Twelve strictly correlated electrons in a dome-shaped dot

In the continuous plane, twelve electrons have a density ρ ∝ (1 − r²/4) for r < 2. Pairs at distance d repel with w = 1/d. V is the least mean repulsion of any plan, a joint distribution of the 12 positions with density ρ.

Bounds on V and on integrals are rounded outwards (lower ones down, upper ones up), and percentages come from the printed numbers unless stated otherwise. The tangent's constant term is rounded down.

For a closed-form bound, project each position stereographically to a unit vector X in three dimensions, with r = 0.94 on the equator. Then 1/d = cc′/|X − X′| for c² = 1.88/(0.8836 + r²). By its tangent in |X − X′|² near 1.5², 1/|X − X′| is at least 0.7037 + 0.2963 X·X′. The pair sums are squares of Σc and ΣcX less self-terms, and a mean square is at least the squared mean. With ∫ρc ≥ 11.85, ∫ρc² ≤ 12.27 and |∫ρcX| ≥ 0.61, this gives V ≥ ½[0.7037(11.85² − 12.27) + 0.2963(0.61² − 12.27)] ≥ 43.3.

Upper bounds. The mean number N(r) within r is 1, 2, … at r = 0.413, 0.590, 0.732, 0.857, 0.972, 1.08, 1.19, 1.30, 1.41, 1.54, 1.69. Cut ρ into 2400 thin annuli of equal weight, deal them into 200 equally likely configurations, optimize each one's angles and rotate it at random. Placing electrons at N(r) = t, 1 + t, 2 + t, … for 0 < t < 1 gives V ≤ 49.286, the zigzag t, 2 − t, 2 + t, 4 − t, 4 + t, … gives 49.189, and annealing the deal gives 49.152 (8 s).

Lower bounds. Suppose w ≥ g = u(r) + u(r′) + Σ_{l≤L} K_l(r, r′) cos lθ at all radii and mutual angles θ, where each kernel K_l is positive semidefinite. Summed over all pairs and self-pairs, its term is a sum of squared multipole moments, which average at least those of ρ (zero for l > 0). So V ≥ 11∫ρu + ½∬ρρK₀ − ½Σ∫ρK_l(r, r). A semidefinite program finds g in 20 radial splines, and interval arithmetic checks it everywhere, lowering it slightly where needed. Gaps to the best plan are relative to its repulsion:
L | unknowns | V ≥ | gap | time | g at r = r′ = 1.1
0 | 210 | 34.073 | 31% | 5 s | 0.455
1 | 420 | 43.522 | 11% | 8 s | 0.640 + 0.268 cos θ
2 | 630 | 46.977 | 4.4% | 9 s | 0.748 + 0.427 cos θ + 0.133 cos 2θ
3 | 840 | 48.376 | 1.6% | 11 s | 0.820 + 0.537 cos θ + 0.218 cos 2θ + 0.073 cos 3θ
4 | 1050 | 48.900 | 0.51% | 6 s | 0.870 + 0.614 cos θ + 0.281 cos 2θ + 0.120 cos 3θ + 0.038 cos 4θ
6 | 1470 | 49.101 | 0.10% | 16 s | 0.912 + 0.682 cos θ + 0.337 cos 2θ + 0.165 cos 3θ + 0.073 cos 4θ + 0.026 cos 5θ + 0.005 cos 6θ
8 | 1890 | 49.102 | 0.10% | 16 s | 0.913 + 0.683 cos θ + 0.338 cos 2θ + 0.165 cos 3θ + 0.074 cos 4θ + 0.026 cos 5θ + 0.005 cos 6θ
Terms of g under 0.0005 in size are left out.

So 49.102 ≤ V ≤ 49.152. What follows is uncertified. In the best plan, multipole fluctuations account for 5% of the unrounded gap (l = 0), 7% (l = 1), 14% (l = 2), 5% (l = 3), 6% (l = 4) and 3% (l = 5). The rest is any other l, w − g on the plan's pairs, and discretization.

The bound's derivative approximates the Kantorovich potential v = δV/δρ; a trap −v would balance the repulsion. The last three columns are averages over the best plan, for an electron at r and for the count within r:
r | N(r) | ρ | v − v(1.9) | r² × outward force | distance to nearest neighbour | count's variance
0.18 | 0.19 | 1.9 | 5.83 | 0.03 | 0.75 | 0.16
0.32 | 0.61 | 1.9 | 5.66 | 0.17 | 0.78 | 0.24
0.56 | 1.81 | 1.8 | 5.15 | 0.85 | 0.74 | 0.37
0.73 | 2.98 | 1.7 | 4.64 | 1.76 | 0.80 | 0.30
0.88 | 4.20 | 1.5 | 4.09 | 3.04 | 0.80 | 0.16
1 | 5.25 | 1.4 | 3.60 | 4.38 | 0.79 | 1.35
1.1 | 6.16 | 1.3 | 3.16 | 5.51 | 0.79 | 0.43
1.3 | 8.00 | 1.1 | 2.26 | 7.46 | 0.86 | 0.26
1.4 | 8.88 | 0.97 | 1.83 | 8.23 | 0.90 | 0.91
1.6 | 10.44 | 0.69 | 1.02 | 9.57 | 0.98 | 0.35
1.8 | 11.57 | 0.36 | 0.322 | 10.45 | 1.1 | 0.32
1.9 | 11.89 | 0.19 | 0 | 10.73 | 1.1 | 0.10

How closely the rounded series for g follow w at r = r′ = 1.1 (rounded and not yet lowered, they can slightly exceed it):
θ | w | L = 1 | L = 2 | L = 4 | L = 8
15° | 3.482 | 0.899 | 1.276 | 1.810 | 2.026
30° | 1.756 | 0.872 | 1.184 | 1.523 | 1.609
45° | 1.188 | 0.830 | 1.050 | 1.181 | 1.187
60° | 0.909 | 0.774 | 0.895 | 0.898 | 0.902
75° | 0.747 | 0.709 | 0.743 | 0.720 | 0.742
90° | 0.643 | 0.640 | 0.615 | 0.627 | 0.644
105° | 0.573 | 0.571 | 0.522 | 0.572 | 0.572
120° | 0.525 | 0.506 | 0.468 | 0.524 | 0.523
150° | 0.471 | 0.408 | 0.445 | 0.460 | 0.471
180° | 0.455 | 0.372 | 0.454 | 0.455 | 0.456

Each program's dual is a relaxed pair distribution. In any plan 12 + 2⟨Σ_{i<j} cos lθ⟩ is a mean square, but these distributions need to keep it nonnegative only for l ≤ L:
l | L = 1 | L = 2 | L = 4 | L = 8 | plan
1 | 0.4 | 0.1 | 0.2 | 0.2 | 0.2
2 | −115 | 1.6 | 0.3 | 0.3 | 0.3
3 | 44 | −105 | 3 | 0.9 | 0.5
4 | 125 | 53 | 6 | 9 | 9
5 | −36 | 23 | −61 | 2.7 | 1.4
6 | −82 | 102 | 72 | 1.1 | 0.9

Some of the plan's configurations, as radii and angles from the outermost, with their repulsion before rounding:
1.8 at 0°, 1.8 at 107°, 1.5 at 174°, 1.5 at 292°, 1.4 at 233°, 0.95 at 76°, 0.94 at 29°, 0.86 at 332°, 0.85 at 134°, 0.70 at 198°, 0.68 at 268°, 0.13 at 54°: repulsion 48.4
1.7 at 0°, 1.7 at 75°, 1.4 at 146°, 1.4 at 245°, 1.3 at 294°, 1.2 at 199°, 0.96 at 38°, 0.88 at 104°, 0.85 at 334°, 0.59 at 167°, 0.57 at 256°, 0.23 at 37°: repulsion 49.2
1.8 at 0°, 1.5 at 156°, 1.4 at 80°, 1.3 at 253°, 1.3 at 301°, 1.3 at 208°, 1.0 at 38°, 0.93 at 117°, 0.83 at 343°, 0.61 at 177°, 0.49 at 268°, 0.29 at 63°: repulsion 49.3
1.8 at 0°, 1.6 at 170°, 1.4 at 85°, 1.3 at 263°, 1.2 at 308°, 1.1 at 219°, 1.1 at 42°, 1.0 at 127°, 0.76 at 352°, 0.65 at 177°, 0.45 at 269°, 0.34 at 79°: repulsion 49.4
1.9 at 0°, 1.6 at 176°, 1.3 at 89°, 1.3 at 266°, 1.2 at 311°, 1.1 at 44°, 1.1 at 222°, 1.1 at 131°, 0.80 at 356°, 0.60 at 178°, 0.42 at 277°, 0.39 at 79°: repulsion 49.4